Weighted clusters for the spin-1/2 XY model on the honeycomb lattice with centred hexagons, J = (1, 0.5), Δ = 0

Spins 1/2 sit on the infinite honeycomb lattice with centred hexagons. Its 2D cell has three sites (A1, A2, B), and A2(0,1) is A2 shifted by (0,1) cells. Each cell's nine bonds form two symmetry classes:
class 1, J₁ = 1: A1–A2, A1–A2(0,1), A1–A2(−1,1) (making a connected net)
class 2, J₂ = 0.5: A1–B, A1–B(−1,0), A1–B(−1,1), A2–B, A2–B(−1,0), A2–B(0,−1) (spokes, making a connected net)
H = Σ J (SˣᵢSˣⱼ + SʸᵢSʸⱼ + Δ SᶻᵢSᶻⱼ) counts each bond once, with Δ = 0 and ħ = 1. Bound the ground-state energy per site, e.

Bounds are rounded outwards (lower ones down, upper ones up). Unless stated otherwise, gaps and percentages come from the printed numbers.

Let t₁, t₂ be the means of ⟨SˣSˣ + SʸSʸ⟩ over each class and z₁, z₂ those of ⟨SᶻSᶻ⟩ over each class. Then e = t₁ + t₂. One bond splits by its total Sᶻ, with levels −0.5, 0.5, 0 in class 1; −0.25, 0.25, 0 in class 2. Term by term, e ≥ −0.5 − 2 × 0.25 = −1.0000.

Any state bounds e from above. These repeat a unit along the given cell vectors, perhaps with commuting or disjoint gates on top, so that interval arithmetic can evaluate them on the infinite lattice.
optimized unit | repeated by | e ≤
three unentangled spins | (1,0) (0,1) | −0.2812
three spins with 9 commuting gates exp(−iθSᶻSᶻ), one a bond, in local axes | (1,0) (0,1) | −0.3047
one 15-site cluster | (2,−3) (1,1) | −0.3008
one 15-site cluster joined by three 4-site and one 3-site gate | (2,−3) (1,1) | −0.3083

For Anderson's cluster bound, spread one cell's total couplings, 3 for t₁, 3 for t₂, 0 for z₁ and 0 for z₂, over the matching terms in a cluster, to make an operator W. Averaged over its symmetry copies, ⟨W⟩ = 3e in the ground state, so e ≥ λ/3 for its lowest eigenvalue λ. The weights can be tuned, and other terms added with weights that cancel over equivalent places, since neither changes that average. These are six of 50 clusters tried with tuned weights, each the best trade-off of bound and simplicity in its size range, except III, picked as a weaker contrast:
I, A1 with four of its six neighbours: A1, A2, B(−1,1), A2(0,1), A2(−1,1)
II, B with five of its six neighbours and one further site: B, A1, A2, A2(0,1), A1(1,0), A1(1,−1), A2(−1,1)
III, A1 with three of its six neighbours and three further sites: A1, A2, A2(0,1), A2(−1,1), B(0,1), B(0,−1), B(−2,1)
IV, A1 with its six neighbours and two further sites: A1, A2, B(−1,1), B, B(−1,0), A2(0,1), A2(−1,1), A1(0,−1), A1(1,−1)
V, a class-2 bond with its eight neighbours and two further sites: A1, B, A2(1,0), A2(−1,1), A2, A2(0,1), A1(1,0), A1(1,−1), B(−1,0), B(−1,1), A1(0,1), A1(0,−1)
VI, a triangle with its nine neighbours and two further sites: A1, A2, B, B(−1,0), A2(0,1), A1(1,−1), B(0,−1), B(−1,1), A1(0,−1), A2(−1,1), A1(1,0), A2(1,0), A1(0,1), A2(1,−1)

The table has certified lower bounds on e, with the number of free weights in brackets. The gap is from a row's best bound to the best trial state's energy, relative to that energy's magnitude, 0.3083.
cluster | sites | bonds by class | equal weights | tuned weights | added pair terms | added four-site terms | gap | seconds
I | 5 | 3+3 | −0.4685 | −0.3645 (4) | −0.3622 (6) | −0.3607 (9) | 17% | <0.1
II | 7 | 5+5 | −0.4067 | −0.3507 (8) | −0.3466 (14) | −0.3405 (58) | 10% | 0.2
III | 7 | 3+3 | −0.6687 | none free | none free | none free | 117% | <0.1
IV | 9 | 5+11 | −0.3783 | −0.3332 (14) | −0.3305 (26) | not run | 7.2% | 0.4
V | 12 | 9+14 | −0.3639 | −0.3272 (22) | −0.3233 (56) | not run | 4.9% | 4
VI | 14 | 10+18 | −0.3520 | −0.3241 (26) | −0.3205 (72) | not run | 4.0% | 27
On VI, tuned weights close 64% of the gap from −0.3520 and added pair terms 8.2%. The 5 sites of I beat the 7 of III by 0.308.

Number the sites of IV from 1 to 9. Each row's terms share its weight evenly.
for | terms | equal weight | mean in a ground state of that W | tuned weight
t₁ | 1–2 | 0.6 | −0.215 | 1.42
t₁ | 1–6, 1–7 | 1.2 | −0.301 | 0.86
t₁ | 2–8, 2–9 | 1.2 | −0.314 | 0.72
t₂ | 1–3 | 3/11 | 0.167 | 0.21
t₂ | 1–4, 1–5 | 6/11 | −0.096 | 0.91
t₂ | 2–4, 2–5 | 6/11 | 0.122 | 1.01
t₂ | 3–6, 3–7 | 6/11 | −0.330 | 0.18
t₂ | 4–6, 5–7 | 6/11 | −0.001 | 0.3
t₂ | 4–9, 5–8 | 6/11 | −0.267 | 0.39
z₁ | 1–2 | 0 | −0.038 | −0.56
z₁ | 1–6, 1–7 | 0 | −0.109 | 0.25
z₁ | 2–8, 2–9 | 0 | −0.117 | 0.31
z₂ | 1–3 | 0 | 0.019 | 0.08
z₂ | 1–4, 1–5 | 0 | −0.014 | 0.06
z₂ | 2–4, 2–5 | 0 | 0.018 | 0.03
z₂ | 3–6, 3–7 | 0 | −0.130 | 0
z₂ | 4–6, 5–7 | 0 | −0.004 | −0.07
z₂ | 4–9, 5–8 | 0 | −0.109 | −0.1
Equal weights let t₂ be −0.330 on 3–6 but 0.167 on the equivalent 1–3. Tuning gives these two terms the weights 0.090 and 0.21, and both means become −0.052 in a mixture of the tuned W's lowest states. For total Sᶻ = 1/2, 3/2, 5/2, 7/2, 9/2, W's lowest levels are −0.9999, −0.9908, −0.9666, −0.7328, 0.0000. With these rounded weights, interval Cholesky factorization proves W ≥ −1.0000, so e ≥ −0.3334. The table's −0.3332 comes from a separate certificate, with the weights tuned to seven decimals.

That optimum still tells apart operators that the lattice makes equivalent. Added terms equalize the sets (a), (b) and (c) in turn, each the best of up to four tried, using eight of the twelve further free weights.
set | added terms | mean just before its turn | weight
(a) | SˣSˣ + SʸSʸ on 1–8, 1–9 | 0.237 | −0.282
(a) | SˣSˣ + SʸSʸ on 2–6, 2–7 | 0.241 | −0.017
(a) | SˣSˣ + SʸSʸ on 6–7 | 0.292 | 0.181
(a) | SˣSˣ + SʸSʸ on 8–9 | 0.291 | 0.118
(b) | Sᶻ₂Sᶻ₃ | 0.002 | 0.093
(b) | Sᶻ₅Sᶻ₆, Sᶻ₄Sᶻ₇ | −0.029 | −0.054
(b) | Sᶻ₄Sᶻ₈, Sᶻ₅Sᶻ₉ | −0.039 | −0.039
(c) | Sᶻ₁Sᶻ₉, Sᶻ₁Sᶻ₈ | −0.003 | −0.096
(c) | Sᶻ₂Sᶻ₆, Sᶻ₂Sᶻ₇ | −0.002 | −0.017
(c) | Sᶻ₆Sᶻ₇ | 0.009 | 0.063
(c) | Sᶻ₈Sᶻ₉ | 0.008 | 0.05
The 18 earlier weights are now 0.995, 1.357, 0.648, 0.39, 0.813, 0.822, 0.346, 0.308, 0.321, 0.004, −0.1, 0.096, 0.076, 0.148, 0.025, −0.074, −0.084, −0.091. With this rounding, W ≥ −0.9923, so e ≥ −0.3308, a gain of 0.0026. With unrounded weights, the three steps bring 59%, 30% and 11% of the gain. The table's −0.3305 comes from a separate certificate, with all 26 free weights tuned to seven decimals.

The best lower bound is the table's entry for VI with added pair terms, whose certificate isn't printed. So −0.3205 ≤ e ≤ −0.3083, which is 0.0271 to 0.0393 below the unentangled state's −0.2812. Diagonalizing 12 sites with periods (2,−2) (1,1) gives an uncertified −0.3202.
uncertified mean | optimum of cluster VI | best trial state | difference × coefficient in e
t₁ | −0.2640 | −0.2517 | 0.0123
t₂ | −0.0565 | −0.0566 | −0.0001
z₁ | −0.0621 | −0.0519 | 0.0000
z₂ | −0.0131 | −0.0096 | 0.0000
The last column adds up to 0.0122, which is cluster VI's gap.

Retuning cluster V, without added terms, at other values of Δ gives these bounds, beside its uncertified means:
Δ | e ≥ | t₁ | t₂ | z₁ | z₂
−0.6 | −0.3136 | −0.20 | −0.003 | 0.05 | 0.14
−0.4 | −0.2995 | −0.27 | −0.04 | −0.05 | 0.01
−0.2 | −0.3113 | −0.27 | −0.05 | −0.06 | −0.01
0.2 | −0.3460 | −0.26 | −0.07 | −0.07 | −0.03
0.4 | −0.3676 | −0.25 | −0.07 | −0.08 | −0.03
0.8 | −0.4181 | −0.24 | −0.07 | −0.10 | −0.04
Used as a trial state at another Δ, the original ground state has energy e + (z₁ + z₂)(Δ), which can't be below that row's bound. Since e ≤ −0.3083, Δ = 0.8 gives z₁ + z₂ ≥ (−0.4181 + 0.3083)/0.8 ≥ −0.138 and Δ = −0.4 gives z₁ + z₂ ≤ (−0.2995 + 0.3083)/(−0.4) ≤ −0.022.